Bounds on ground-state correlations in the t–J model on the sawtooth chain at n = 1/4

Spin-½ electrons move on an infinite one-dimensional lattice with sites A and B in each cell, and the operators c are projected so that no site is doubly occupied. Each cell's bonds, with the far end's cell offset in brackets, are of two types:
  α (base): A–A(1), with t = 1, J = 1.5
  β (teeth): A–B, B–A(1), with t = 1.4, J = 2.94
Coordination numbers are 4 for A, and 2 for B.

  H = Σ_bonds [−t T_ij + J(S_i·S_j − (1/4) n_i n_j)],

with T_ij = Σ_σ (c†_iσ c_jσ + h.c.), n_i = n_i↑ + n_i↓ and S_i the spin at i. There are n = 1/4 electrons per site, or 1/2 per cell, and e is the ground-state energy per site. What can be proved about ⟨S(A0)·S(A1)⟩ and ⟨n(A0) n(A1)⟩ and about other local means, in any ground state averaged over the translations and point symmetries of H? Sites are named by position, so B1 is site B of cell 1.

Bounds and proved ranges are rounded outwards (lower ends down, upper ends up). Percentages and ratios come from the printed numbers.

Averaging also over spin rotations changes none of the means bounded here. The state's expectation values (moments) have the given density, and obey four more kinds of constraint. Minimizing and maximizing a mean over all symmetric moments that do so is a semidefinite program, whose dual certifies the range.

Positivity: ⟨O†O⟩ ≥ 0 for every O on one bond, and for all linear combinations of the following. Operators are taken from windows: those of radius 0 to 4, counted in bonds, around the site B0 hold 1, 3, 7, 11 and 15 sites. The largest supplies c_i. That of radius 2 supplies S_i; n_i; c†_i c_j; c_i c_j; ñ_i c_j; S_i c_j; S_i S_j; S_i c_l. Here a pair i, j is a bond; l is two bonds from i; ñ_i = n_i − 2/3. Adjoints and all spin components are included. Positivity is also imposed for all O on the sites A0 B0 A1 B1 A2. These involve 771 moments and give e ≥ −0.9444.

Energy: a ground state lies below every trial state. Uncorrelated sites, filled at random, have energy about −0.0577. A Fermi sea with one fixed spin direction on each site (a net spin of 0.12 per site) gives e ≤ −0.8121. Matrix-product states of bond dimension 16, 40 and 100 give e ≤ −0.9282, −0.9298 and −0.9302. So the moments' energy is held below −0.9302.

Stationarity: ⟨[H, O]⟩ = 0 for every number-conserving O. A search among O of low degree gave 18 independent equations with no new moments, raising the bound to −0.9443. An example follows. We write S_ij = ½ c†_i σ c_j + h.c. (σ being the Pauli matrices).
O = Σ_σ c†_iσ c_jσ − h.c., with i = B1, j = A1, gives after merging equivalent terms
  −2.8⟨n(A1)⟩ + 2.8⟨n(B1)⟩ + ⟨T(A1,B1)⟩ − 1.4⟨T(A1,A2)⟩ + ⟨T(A0,B1)⟩ + 1.4⟨T(B0,B1)⟩ − 0.86⟨n(A1) T(B1,A2)⟩ + 0.7⟨n(B1) T(A1,A2)⟩ + 3.44⟨S(A1)·S(B1,A2)⟩ − 2.8⟨S(B1)·S(A1,A2)⟩ + 0.375⟨n(A0) T(A1,B1)⟩ − 0.5⟨n(A1) T(A0,B1)⟩ − 1.5⟨S(A0)·S(A1,B1)⟩ + 2⟨S(A1)·S(A0,B1)⟩ + 0.735⟨n(B0) T(A1,B1)⟩ − 0.7⟨n(A1) T(B0,B1)⟩ − 2.94⟨S(B0)·S(A1,B1)⟩ + 2.8⟨S(A1)·S(B0,B1)⟩ = 0.
Without stationarity, the moments found at the lowest and highest ⟨S(A0)·S(A1)⟩ make it −0.28 and 0.19.

Stability: the state is a ground state of H − μN for some chemical potential μ, so ⟨O†[H − μN, O]⟩ ≥ 0. This is imposed for linear combinations of one-site operators from the window of radius 2. Since μ is unknown, they have to conserve N. For Hermitian O it is the sum rule ⟨[O, [H, O]]⟩ ≥ 0:
  O = n(A0) gives 2.8⟨T(A0,B0)⟩ + 2⟨T(A0,A1)⟩ ≥ 0;
  O = Sᶻ(A0) gives 0.7⟨T(A0,B0)⟩ − 3.92⟨S(A0)·S(B0)⟩ + 0.5⟨T(A0,A1)⟩ − 2⟨S(A0)·S(A1)⟩ ≥ 0.

The table has the proved ranges as constraints are added, and then as some are weakened again.
constraints | ⟨S(A0)·S(A1)⟩ | ⟨n(A0) n(A1)⟩ | seconds
single bonds and energy | −0.1894 to 0.0158 | 0.0000 to 0.2525 | <0.1
positivity and energy | −0.0641 to −0.0162 | 0.0308 to 0.1062 | 5
+ stationarity | −0.0508 to −0.0224 | 0.0457 to 0.0895 | 6
+ stability | −0.0508 to −0.0224 | 0.0457 to 0.0895 | 5
all four, with the mean-field ceiling −0.8121 | −0.0816 to 0.0203 | 0.0160 to 0.1710 | 5
no energy ceiling | −0.1547 to 0.0692 | 0.0000 to 0.3403 | 4
no energy ceiling and no stability | −0.1575 to 0.0750 | 0.0000 to 0.3403 | 4
For ⟨S(A0)·S(A1)⟩, stationarity narrows the range by 41%. With no ceiling it is 7.9 times as wide. For ⟨n(A0) n(A1)⟩, stationarity narrows the range by 42%. With no ceiling it is 7.8 times as wide.

With all constraints, the proved ranges are these, beside uncertified values.
mean | bonds apart | proved range | best trial state | mean field
⟨n(B0)⟩ | 0 | 0.178 to 0.198 | 0.189 | 0.192
⟨n(A0)⟩ | 0 | 0.302 to 0.322 | 0.311 | 0.308
⟨T(A0,A1)⟩ | 1 | 0.417 to 0.494 | 0.458 | 0.407
⟨T(A0,B0)⟩ | 1 | 0.371 to 0.428 | 0.402 | 0.435
⟨T(B0,B1)⟩ | 2 | 0.274 to 0.321 | 0.306 | 0.229
⟨T(A0,B1)⟩ | 2 | 0.306 to 0.357 | 0.325 | 0.140
⟨T(A0,A2)⟩ | 2 | 0.278 to 0.398 | 0.322 | 0.033
⟨S(A0)·S(A1)⟩ | 1 | −0.0508 to −0.0224 | −0.0351 | 0.0134
⟨S(A0)·S(B0)⟩ | 1 | −0.037 to −0.014 | −0.025 | 0.003
⟨S(B0)·S(B1)⟩ | 2 | −0.019 to −0.004 | −0.011 | 0.006
⟨S(A0)·S(A2)⟩ | 2 | −0.061 to 0.001 | −0.020 | 0.024
⟨S(A0)·S(B1)⟩ | 2 | −0.030 to −0.007 | −0.016 | 0.014
⟨n(A0) n(A1)⟩ | 1 | 0.0457 to 0.0895 | 0.0645 | 0.0535
⟨n(A0) n(B0)⟩ | 1 | 0.021 to 0.055 | 0.036 | 0.012
⟨n(B0) n(B1)⟩ | 2 | 0.011 to 0.039 | 0.022 | 0.024
⟨n(A0) n(A2)⟩ | 2 | 0.034 to 0.120 | 0.082 | 0.095

The sign of the spin correlation is antiferromagnetic for ⟨S(A0)·S(A1)⟩, ⟨S(A0)·S(B0)⟩, ⟨S(B0)·S(B1)⟩ and ⟨S(A0)·S(B1)⟩, and left open for ⟨S(A0)·S(A2)⟩. The ranges prove, for instance, ⟨n(A0)⟩ > ⟨n(B0)⟩. They exclude the mean-field value of 11 of these means. The energy itself is known to 1.6% of the 0.8725 gained over the uncorrelated sites: −0.9443 ≤ e ≤ −0.9302.